Mean inverse distances in the exact ground state of masses 3, 1 and ∞ and charges −3/4, −1 and 4

In the 3D continuum (ħ = 1), three particles with masses 3, 1 and ∞ and charges −3/4, −1 and 4 have
H = p₁²/6 + p₂²/2 + 3/(4r₁₂) − 3/r₁₃ − 4/r₂₃.
E is the bottom of the spectrum, with particle 3 fixed. Bound ⟨1/r₁₂⟩ and ⟨1/r₂₃⟩ in the ground state.

Final and intermediate bounds are rounded outwards (lower ones down, upper ones up), with their coefficients rounded in the safe direction. Percentages come from the printed numbers.

1. A trial state. Any state's mean energy bounds E from above. Put r₁₂ = x + y, r₁₃ = x + z, r₂₃ = y + z, with volume r₁₂r₁₃r₂₃ dx dy dz. For the weight exp(−αx − βy − γz), let Π = αβγ. In units of 1/Π³, the overlap (the integral of 1) is 2(α + β + γ)(αβ + αγ + βγ) − 4Π, and the integral of 1/r₁₂ is 2α²β² + (α + β + γ)Π. By parts, ψ = e^(−F) has ⟨p²⟩ = ⟨∇²F⟩/2. Take ψ = exp(−5r₁₃/2 − r₂₃).
ψ² has (α, β, γ) = (5, 2, 7), Π = 70 and overlap 2·14·59 − 4·70 = 1372. 1/r₁₂ gives 2·10² + 980 = 1180, 1/r₁₃ gives 2·35² + 980 = 3430 and 1/r₂₃ gives 2·14² + 980 = 1372.
Then p₁² gives (5/2)·3430 = 8575 and p₂² gives 1372. The kinetic energy is (1/6)·8575 + (1/2)·1372 = 12691/6 and the net attraction is −(3/4)·1180 + 3·3430 + 4·1372 = 14893.
Multiplying the exponents by λ gives ⟨H⟩ ≤ 1.54167λ² − 10.8549λ. At λ ≈ 3.521, E ≤ −10.8549²/(4·1.54167) ≤ −19.107. That's below the threshold −27/2, so a ground state exists.

2. Bazley's bound. Without 3/(4r₁₂) the ground state is exp(−9r₁₃ − 4r₂₃), at −27/2 − 8 = −43/2, and the next level is 6 higher. The bare ground state has ⟨r₁₂⟩ = 3/18 + 3/8 − (3·9² + 7·9·4 + 3·4²)/(2·13³) ≤ 0.4181, so by Cauchy–Schwarz 3/(4r₁₂) is at least (3/4)/0.4181 times its projector. That lifts this one state and leaves the next level where it is.
E ≥ −43/2 + min((3/4)/0.4181, 6) ≥ −19.707.

3. Varying the repulsion. The ground state is a trial state for H + s/r₁₂, so a lower bound L on that gives s⟨1/r₁₂⟩ ≥ L + 19.107.
s = −0.75: L = −43/2 = −21.5, so ⟨1/r₁₂⟩ ≤ 3.20.
s = −0.375: L = −43/2 + min((3/8)/0.4181, 6) ≥ −20.604, so ⟨1/r₁₂⟩ ≤ 4.00.
s = 0.85: L = −43/2 + min(1.6/0.4181, 6) ≥ −17.674, so ⟨1/r₁₂⟩ ≥ 1.68.
s = 1.75: L = −43/2 + min(2.5/0.4181, 6) ≥ −15.521, so ⟨1/r₁₂⟩ ≥ 2.04.
s = 3.05: L = −43/2 + min(3.8/0.4181, 6) = −15.5, so ⟨1/r₁₂⟩ ≥ 1.18.

4. Varying particle 2's attraction. The same works for H + s/r₂₃. For 1s exponents a and b, ⟨r₁₂⟩ = 3/(2a) + 3/(2b) − (3a² + 7ab + 3b²)/(2(a + b)³).
s = −2: the exponent becomes 6 and ⟨r₁₂⟩ ≤ 0.3087; L = −27/2 − 6²/2 + min((3/4)/0.3087, 10.125) ≥ −29.071, so ⟨1/r₂₃⟩ ≤ 4.99.
s = −1: the exponent becomes 5 and ⟨r₁₂⟩ ≤ 0.3514; L = −27/2 − 5²/2 + min((3/4)/0.3514, 9.375) ≥ −23.866, so ⟨1/r₂₃⟩ ≤ 4.76.
s = 1: the exponent becomes 3 and ⟨r₁₂⟩ ≤ 0.5339; L = −27/2 − 3²/2 + min((3/4)/0.5339, 3.375) ≥ −16.596, so ⟨1/r₂₃⟩ ≥ 2.51.
s = 2: the exponent becomes 2 and ⟨r₁₂⟩ ≤ 0.7736; L = −27/2 − 2²/2 + min((3/4)/0.7736, 1.5) ≥ −14.531, so ⟨1/r₂₃⟩ ≥ 2.28.

5. The virial theorem. The kinetic energy is T = −E ≥ 19.107, and dilating the bare bound −43/2 limits the attraction to 2√((43/2)T). The repulsion is the attraction less 2T, and that limit falls for T > 43/8, so ⟨1/r₁₂⟩ ≤ 2(√((43/2)·19.107) − 19.107)/(3/4) ≤ 3.10.

Result: 2.04 ≤ ⟨1/r₁₂⟩ ≤ 3.10 and 2.51 ≤ ⟨1/r₂₃⟩ ≤ 4.76. The trial state has 3.03 and 3.52, and the widths are 35.0% and 63.9% of those, against 3.1% for the energy. A large basis gives 2.94 and 3.50 (uncertified).

Second case. Three particles with masses 3, 1 and ∞ and charges −3/2, −1 and 4 have
H = p₁²/6 + p₂²/2 + 3/(2r₁₂) − 6/r₁₃ − 4/r₂₃.

1. A trial state. Take ψ = exp(−7r₁₃/2 − r₂₃/2).
ψ² has (α, β, γ) = (7, 1, 8), Π = 56 and overlap 2·16·71 − 4·56 = 2048. 1/r₁₂ gives 2·7² + 896 = 994, 1/r₁₃ gives 2·56² + 896 = 7168 and 1/r₂₃ gives 2·8² + 896 = 1024.
Then p₁² gives (7/2)·7168 = 25088 and p₂² gives (1/2)·1024 = 512. The kinetic energy is (1/6)·25088 + (1/2)·512 = 13312/3 and the net attraction is −(3/2)·994 + 6·7168 + 4·1024 = 45613.
Multiplying the exponents by λ gives ⟨H⟩ ≤ 2.16667λ² − 22.2719λ. At λ ≈ 5.140, E ≤ −22.2719²/(4·2.16667) ≤ −57.235. That's below the threshold −54, so a ground state exists.

2. Bazley's bound. Without 3/(2r₁₂) the ground state is exp(−18r₁₃ − 4r₂₃), at −54 − 8 = −62, and the next level is 6 higher. The bare ground state has ⟨r₁₂⟩ = 3/36 + 3/8 − (3·18² + 7·18·4 + 3·4²)/(2·22³) ≤ 0.3868, so by Cauchy–Schwarz 3/(2r₁₂) is at least (3/2)/0.3868 times its projector.
E ≥ −62 + min((3/2)/0.3868, 6) = −56204/967 ≥ −58.123.

3. Varying the repulsion. The ground state is a trial state for H + s/r₁₂, so a lower bound L on that gives s⟨1/r₁₂⟩ ≥ L + 57.235.
s = −1.5: L = −62, so ⟨1/r₁₂⟩ ≤ 3.18.
s = −0.75: L = −62 + min((3/4)/0.3868, 6) ≥ −60.062, so ⟨1/r₁₂⟩ ≤ 3.77.
s = 0.4: L = −62 + min(1.9/0.3868, 6) ≥ −57.088, so ⟨1/r₁₂⟩ ≥ 0.367.
s = 0.8: L = −62 + min(2.3/0.3868, 6) ≥ −56.054, so ⟨1/r₁₂⟩ ≥ 1.47.
s = 1.9: L = −62 + min(3.4/0.3868, 6) = −56, so ⟨1/r₁₂⟩ ≥ 0.65.

4. Varying particle 2's attraction. The same works for H + s/r₂₃.
s = −3: the exponent becomes 7 and ⟨r₁₂⟩ ≤ 0.2336; L = −54 − 7²/2 + min((3/2)/0.2336, 18.375) ≥ −72.079, so ⟨1/r₂₃⟩ ≤ 4.95.
s = −1: the exponent becomes 5 and ⟨r₁₂⟩ ≤ 0.3145; L = −54 − 5²/2 + min((3/2)/0.3145, 9.375) ≥ −61.731, so ⟨1/r₂₃⟩ ≤ 4.50.
s = 1: the exponent becomes 3 and ⟨r₁₂⟩ ≤ 0.5090; L = −54 − 3²/2 + min((3/2)/0.5090, 3.375) ≥ −55.554, so ⟨1/r₂₃⟩ ≥ 1.68.

5. The virial theorem. The kinetic energy is T = −E ≥ 57.235, and dilating the bare bound −62 limits the attraction to 2√(62T). The repulsion is the attraction less 2T, and that limit falls for T > 31/2, so ⟨1/r₁₂⟩ ≤ 2(√(62·57.235) − 57.235)/(3/2) ≤ 3.12.

Result: 1.47 ≤ ⟨1/r₁₂⟩ ≤ 3.12 and 1.68 ≤ ⟨1/r₂₃⟩ ≤ 4.50. The trial state has 2.49 and 2.57, and the widths are 66.3% and 110% of those, against 1.6% for the energy. A large basis gives 2.53 and 2.64 (uncertified).

Third case. Three particles with masses 3, 1 and ∞ and charges −2, −1 and 4 have
H = p₁²/6 + p₂²/2 + 2/r₁₂ − 8/r₁₃ − 4/r₂₃.

1. A trial state. Take ψ = exp(−5r₁₃ − r₂₃/2).
ψ² has (α, β, γ) = (10, 1, 11), Π = 110 and overlap 2·22·131 − 4·110 = 5324. 1/r₁₂ gives 2·10² + 2420 = 2620, 1/r₁₃ gives 2·110² + 2420 = 26620 and 1/r₂₃ gives 2·11² + 2420 = 2662.
Then p₁² gives 5·26620 = 133100 and p₂² gives (1/2)·2662 = 1331. The kinetic energy is (1/6)·133100 + (1/2)·1331 = 137093/6 and the net attraction is −2·2620 + 8·26620 + 4·2662 = 218368.
Multiplying the exponents by λ gives ⟨H⟩ ≤ 4.29167λ² − 41.0157λ. At λ ≈ 4.779, E ≤ −41.0157²/(4·4.29167) ≤ −97.997. That's below the threshold −96, so a ground state exists.

2. Bazley's bound. Without 2/r₁₂ the ground state is exp(−24r₁₃ − 4r₂₃), at −96 − 8 = −104, and the next level is 6 higher. The bare ground state has ⟨r₁₂⟩ = 3/48 + 3/8 − (3·24² + 7·24·4 + 3·4²)/(2·28³) ≤ 0.3818, so by Cauchy–Schwarz 2/r₁₂ is at least 2/0.3818 times its projector.
E ≥ −104 + min(2/0.3818, 6) ≥ −98.762.

3. Varying the repulsion. The ground state is a trial state for H + s/r₁₂, so a lower bound L on that gives s⟨1/r₁₂⟩ ≥ L + 97.997.
s = −2: L = −104, so ⟨1/r₁₂⟩ ≤ 3.01.
s = −1: L = −104 + min(1/0.3818, 6) ≥ −101.381, so ⟨1/r₁₂⟩ ≤ 3.39.
s = 0.1: L = −104 + min(2.1/0.3818, 6) ≥ −98.500, so ⟨1/r₁₂⟩ ≥ −5.03.
s = 0.2: L = −104 + min(2.2/0.3818, 6) ≥ −98.238, so ⟨1/r₁₂⟩ ≥ −1.21.
s = 1.3: L = −104 + min(3.3/0.3818, 6) = −98, so ⟨1/r₁₂⟩ ≥ −0.00231.

4. Varying particle 2's attraction. The same works for H + s/r₂₃.
s = −2: the exponent becomes 6 and ⟨r₁₂⟩ ≤ 0.2599; L = −96 − 6²/2 + min(2/0.2599, 13.5) ≥ −106.305, so ⟨1/r₂₃⟩ ≤ 4.16.
s = −1: the exponent becomes 5 and ⟨r₁₂⟩ ≤ 0.3084; L = −96 − 5²/2 + min(2/0.3084, 9.375) ≥ −102.015, so ⟨1/r₂₃⟩ ≤ 4.02.
s = 1: the exponent becomes 3 and ⟨r₁₂⟩ ≤ 0.5052; L = −96 − 3²/2 + min(2/0.5052, 3.375) = −97.125, so ⟨1/r₂₃⟩ ≥ 0.872.

5. The virial theorem. The kinetic energy is T = −E ≥ 97.997, and dilating the bare bound −104 limits the attraction to 2√(104T). The repulsion is the attraction less 2T, and that limit falls for T > 26, so ⟨1/r₁₂⟩ ≤ 2(√(104·97.997) − 97.997)/2 ≤ 2.96.

Result: 0 ≤ ⟨1/r₁₂⟩ ≤ 2.96 and 0.872 ≤ ⟨1/r₂₃⟩ ≤ 4.02, where the 0 is the trivial bound from 1/r₁₂ > 0, as step 3 gives nothing positive. The trial state has 2.35 and 2.39, and the widths are 126% and 132% of those, against 0.78% for the energy. A large basis gives 2.04 and 2.08 (uncertified).